A stack of four layers of electrons and holes

Fermions with the Coulomb interaction fill parallel planes, each with density 1/(πr_s²) and a neutralizing background in that plane, with no tunnelling. In Hartree units, we bound the ground-state energy per particle, ε, for d = 1.5, 4 and 8.

Layer | Height z | Charge | r_s | Flavours | Principal masses
1 | 0 | −1 | 6 | 1 | 1, 4
2 | d | 1 | 6 | 4 | 1
3 | 2d | −1 | 4 | 6 | 1, 2
4 | 3d | 1 | 6 | 2 | 1, 2

Bounds on ε are rounded outwards (lower ones down, upper ones up). Gaps and the trial's gain come from the printed numbers.

A layer with ν flavours has kinetic energy at least t = 1/(ν m r_s²), and its Fermi sea has the exchange energy −8/(3π√ν r_s), with m the masses' geometric mean and exchange reduced by the ellipse. From above, each layer is independently a sea, a polarized sea or a crystal (a polarized determinant of Gaussians on a triangular lattice). Let x be its share of the particles.

Layer | Share x | t | Exchange | Best state | Kinetic | Potential
1 | 4/21 | 0.01389 | −0.137 | crystal | 0.0301 | −0.1624
2 | 4/21 | 0.00694 | −0.0707 | crystal | 0.0352 | −0.1530
3 | 9/21 | 0.00737 | −0.0860 | crystal | 0.0590 | −0.2292
4 | 4/21 | 0.00982 | −0.0993 | crystal | 0.0299 | −0.1572
So Σxt = 0.00900 and ε ≤ −0.144.

From below (Onsager, Lieb–Narnhofer), smear each charge of layer i, and its background, over a ball of radius Rᵢ, and let zᵢⱼ be the layers' distances. By Newton's theorem that can only lower repulsion, and leaves attraction alone if Rᵢ + Rⱼ ≤ zᵢⱼ. The smeared energy is positive, once the self-energies 3x/(5R) are added. A sheet's potential is −2πn|z|, so unsmearing the backgrounds costs xᵢ⟨|zᵢⱼ + h − h′| − zᵢⱼ⟩/r_s,j² for each ordered pair of layers, h and h′ being heights in their balls. Within a layer that's 18xR/(35r_s²). For hollow shells 3/5 and 18/35 become 1/2 and 2/3.

d = 1.5 | 1 | 2 | 3 | 4
R | 0.84 | 0.66 | 0.84 | 0.66
R/r_s | 0.14 | 0.11 | 0.21 | 0.11
self-energy | 0.13605 | 0.17316 | 0.30612 | 0.17316
own background | 0.00229 | 0.00180 | 0.01157 | 0.00180
Opposite charges about touch for 1–2 (0.84 + 0.66 ≤ 1.5), 2–3 (0.66 + 0.84 ≤ 1.5) and 3–4 (0.84 + 0.66 ≤ 1.5). No two layers' balls overlap. So ε ≥ 0.00900 − 0.78849 − 0.01746, which certifies −0.797.

d = 4 | 1 | 2 | 3 | 4
R | 2.17 | 1.83 | 2.17 | 1.83
R/r_s | 0.36 | 0.31 | 0.54 | 0.31
self-energy | 0.05267 | 0.06245 | 0.11850 | 0.06245
own background | 0.00590 | 0.00498 | 0.02989 | 0.00498
Opposite charges about touch for 1–2 (2.17 + 1.83 ≤ 4), 2–3 (1.83 + 2.17 ≤ 4) and 3–4 (2.17 + 1.83 ≤ 4). No two layers' balls overlap. So ε ≥ 0.00900 − 0.29607 − 0.04575, which certifies −0.333.

d = 8 | 1 | 2 | 3 | 4
R | 4 | 4 | 3.8 | 4.2
R/r_s | 0.67 | 0.67 | 0.95 | 0.70
self-energy | 0.02857 | 0.02857 | 0.06767 | 0.02721
own background | 0.01088 | 0.01088 | 0.05235 | 0.01143
Opposite charges about touch for 1–2 (4 + 4 ≤ 8), 2–3 (4 + 3.8 ≤ 8) and 3–4 (3.8 + 4.2 ≤ 8). No two layers' balls overlap. So ε ≥ 0.00900 − 0.15202 − 0.08554, which certifies −0.229.

ε ≥ | d = 1.5 | d = 4 | d = 8
equal shells | −0.680 (R = 0.75) | −0.298 (R = 2) | −0.230 (R = 4)
unequal shells | −0.671 | −0.297 | −0.228
unequal balls | −0.797 | −0.333 | −0.229
best gap/0.153, the trial's gain over Σxt | 344% | 100% | 55%